Four particles on a line with contact forces, of masses 5, 1, 5 and 1

In the 1D continuum (ħ = 1), four particles with masses 5, 1, 5 and 1 have
H = p₁²/10 + p₂²/2 + p₃²/10 + p₄²/2 − 2δ(x₁₂) − δ(x₁₃) − 6δ(x₁₄) − δ(x₂₃) − δ(x₂₄) + δ(x₃₄).
E is the bottom of the spectrum at zero total momentum, with no exchange symmetry imposed. Here xᵢⱼ = xᵢ − xⱼ.

Final and intermediate bounds are rounded outwards (lower ones down, upper ones up). Percentage gaps come from the printed bounds.

1. Pairs. If the momentum k is conjugate to a separation x, the lowest level of ak² − gδ(x) is −g²/(4a). A sum of such terms is at least the sum of their minima, and repulsions can be dropped. If each particle splits its kinetic energy equally among its attractive pairs, they get a = 0.2, 1/12, 17/60, 13/60, 5/12, and E ≥ −(4/0.2 + 1/(1/12) + 36/(17/60) + 1/(13/60) + 1/(5/12))/4 ≥ −41.52.

2. Local energy. The kinks of ψ = exp(−(1/6)(10|x₁₂| + 15|x₁₃| + 30|x₁₄| + 5|x₂₃| + 3|x₂₄| − 5|x₃₄|)) cancel every δ. With the particles in a given order, ψ decays along each gap at a rate that sums the coefficients across it. Let Q = Σ (change of rate at a particle)²/(its mass). With rates in units of 1/6, Hψ/ψ = −(1/72)Q. Up to symmetry the orders are
1234: rates 55, 53, 28; Q = 55²/5 + 2² + 25²/5 + 28² = 1518
1243: rates 55, 53, 15; Q = 55²/5 + 2² + 38² + 15²/5 = 2098
1324: rates 55, 40, 28; Q = 55²/5 + 15²/5 + 12² + 28² = 1578
1342: rates 55, 40, 18; Q = 55²/5 + 15²/5 + 22² + 18² = 1458
1423: rates 55, 23, 15; Q = 55²/5 + 32² + 8² + 15²/5 = 1738
1432: rates 55, 23, 18; Q = 55²/5 + 32² + 5²/5 + 18² = 1958
2134: rates 18, 53, 28; Q = 18² + 35²/5 + 25²/5 + 28² = 1478
2143: rates 18, 53, 15; Q = 18² + 35²/5 + 38² + 15²/5 = 2058
2314: rates 18, 23, 28; Q = 18² + 5²/5 + 5²/5 + 28² = 1118
2413: rates 18, 40, 15; Q = 18² + 22² + 25²/5 + 15²/5 = 978
3124: rates 15, 40, 28; Q = 15²/5 + 25²/5 + 12² + 28² = 1098
3214: rates 15, 23, 28; Q = 15²/5 + 8² + 5²/5 + 28² = 898
By Barta's inequality the worst order, 1243, gives E ≥ −(1/72)·2098 = −1049/36 ≥ −29.14.

3. The same ψ as a trial state. An order's weight is its relative multiplicity (1 unless marked) over the product of its rates:
Σ weights = 1/81620 + 1/43725 + 1/61600 + 1/39600 + 1/18975 + 1/22770 + 1/26712 + 1/14310 + 1/11592 + 1/10800 + 1/16800 + 1/9660 ≤ 0.00062245,
Σ weights·Q = 1518/81620 + 2098/43725 + 1578/61600 + 1458/39600 + 1738/18975 + 1958/22770 + 1478/26712 + 2058/14310 + 1118/11592 + 978/10800 + 1098/16800 + 898/9660 ≥ 0.85106,
so E ≤ −(1/72)·0.85106/0.00062245 ≤ −18.98.

Result: −29.14 ≤ E ≤ −18.98. Relative to the trial state's total binding, 18.98, the gaps are 119% (equal shares) and 53.5% (local energy). Orders equivalent to 1243 hold 3.7% of ψ², and those equivalent to 3214, with the largest weight, hold 16.6%.

The same argument bounds each pair of fragments. Their largest Q (0 for one without attraction) add up to one of these values, each shown for one split:
234 and 1: 8² + 8² = 128
134 and 2: 45²/5 + 35² + 10²/5 = 1650
124 and 3: 40²/5 + 7² + 33² = 1458
123 and 4: 25²/5 + 10²/5 + 15² = 370
34 and 12: 10²/5 + 10² = 120
24 and 13: 3² + 3² + 15²/5 + 15²/5 = 108
23 and 14: 5² + 5²/5 + 30²/5 + 30² = 1110
So the break-up threshold is at least −(1/72)·1650 ≥ −22.92, which is too low for −18.98 to prove binding.

Second case. Four particles with masses 1, 1, 5 and 5 have
H = p₁²/2 + p₂²/2 + p₃²/10 + p₄²/10 − 3δ(x₁₂) − δ(x₁₃) − δ(x₁₄) − δ(x₂₃) − δ(x₂₄) − 2δ(x₃₄).

1. Pairs. If each particle splits its kinetic energy equally among its pairs, they get a = 1/3, 0.2, 0.2, 0.2, 0.2, 1/15, and E ≥ −(9/(1/3) + 4/0.2 + 4/(1/15))/4 = −26.75.

2. Local energy. The kinks of ψ = exp(−(1/6)(9|x₁₂| + 5|x₁₃| + 5|x₁₄| + 5|x₂₃| + 5|x₂₄| + 30|x₃₄|)) cancel every δ. With rates in units of 1/6, Hψ/ψ = −(1/72)Q. Up to symmetry, with relative multiplicities marked ×, the orders are
1234 (×2): rates 19, 20, 40; Q = 19² + 1² + 20²/5 + 40²/5 = 762
1324 (×2): rates 19, 49, 40; Q = 19² + 30²/5 + 9² + 40²/5 = 942
1342: rates 19, 49, 19; Q = 19² + 30²/5 + 30²/5 + 19² = 1082
3124: rates 40, 49, 40; Q = 40²/5 + 9² + 9² + 40²/5 = 802
By Barta's inequality the worst order, 1342, gives E ≥ −(1/72)·1082 = −541/36 ≥ −15.03.

3. The same ψ as a trial state.
Σ weights = 2/15200 + 2/37240 + 1/17689 + 1/78400 ≤ 0.00025458,
Σ weights·Q = 1524/15200 + 1884/37240 + 1082/17689 + 802/78400 ≥ 0.22225,
so E ≤ −(1/72)·0.22225/0.00025458 ≤ −12.12.

Result: −15.03 ≤ E ≤ −12.12. Relative to the trial state's total binding, 12.12, the gaps are 121% (equal shares) and 24.0% (local energy). Orders equivalent to 1342 hold 22.2% of ψ², and those equivalent to 1234, with the largest weight, hold 51.7%.

The same argument bounds each pair of fragments. Their largest Q add up to one of these values, each shown for one split:
234 and 1: 35²/5 + 35²/5 = 490
124 and 3: 14² + 14² = 392
34 and 12: 30²/5 + 30²/5 + 9² + 9² = 522
24 and 13: 5² + 5²/5 + 5² + 5²/5 = 60
So the break-up threshold is at least −(1/72)·522 = −7.25, and the cluster is bound by at least 4.87.

Third case. Four particles with masses 1, 1, 5 and 5 have
H = p₁²/2 + p₂²/2 + p₃²/10 + p₄²/10 − δ(x₁₂) − 4δ(x₁₃) − 4δ(x₁₄) − 4δ(x₂₃) − 4δ(x₂₄) − δ(x₃₄).

1. Pairs. If each particle splits its kinetic energy equally among its pairs, they get a = 1/3, 0.2, 0.2, 0.2, 0.2, 1/15, and E ≥ −(1/(1/3) + 4·16/0.2 + 1/(1/15))/4 = −84.5.

2. Local energy. The kinks of ψ = exp(−(1/6)(3|x₁₂| + 20|x₁₃| + 20|x₁₄| + 20|x₂₃| + 20|x₂₄| + 15|x₃₄|)) cancel every δ. With rates in units of 1/6, Hψ/ψ = −(1/72)Q. Up to symmetry, with relative multiplicities marked ×, the orders are
1234 (×2): rates 43, 80, 55; Q = 43² + 37² + 25²/5 + 55²/5 = 3948
1324 (×2): rates 43, 58, 55; Q = 43² + 15²/5 + 3² + 55²/5 = 2508
1342: rates 43, 58, 43; Q = 43² + 15²/5 + 15²/5 + 43² = 3788
3124: rates 55, 58, 55; Q = 55²/5 + 3² + 3² + 55²/5 = 1228
By Barta's inequality the worst order, 1234, gives E ≥ −(1/72)·3948 = −329/6 ≥ −54.84.

3. The same ψ as a trial state.
Σ weights = 2/189200 + 2/137170 + 1/107242 + 1/175450 ≤ 0.000040176,
Σ weights·Q = 7896/189200 + 5016/137170 + 3788/107242 + 1228/175450 ≥ 0.12062,
so E ≤ −(1/72)·0.12062/0.000040176 ≤ −41.69.

Result: −54.84 ≤ E ≤ −41.69. Relative to the trial state's total binding, 41.69, the gaps are 103% (equal shares) and 31.5% (local energy). Orders equivalent to 1234 hold 26.3% of ψ², and those equivalent to 1324, with the largest weight, hold 36.3%.

The same argument bounds each pair of fragments. Their largest Q add up to one of these values, each shown for one split:
234 and 1: 40² + 5²/5 + 35²/5 = 1850
124 and 3: 23² + 17² + 40²/5 = 1138
34 and 12: 15²/5 + 15²/5 + 3² + 3² = 108
24 and 13: 20² + 20²/5 + 20² + 20²/5 = 960
So the break-up threshold is at least −(1/72)·1850 ≥ −25.70, and the cluster is bound by at least 15.99.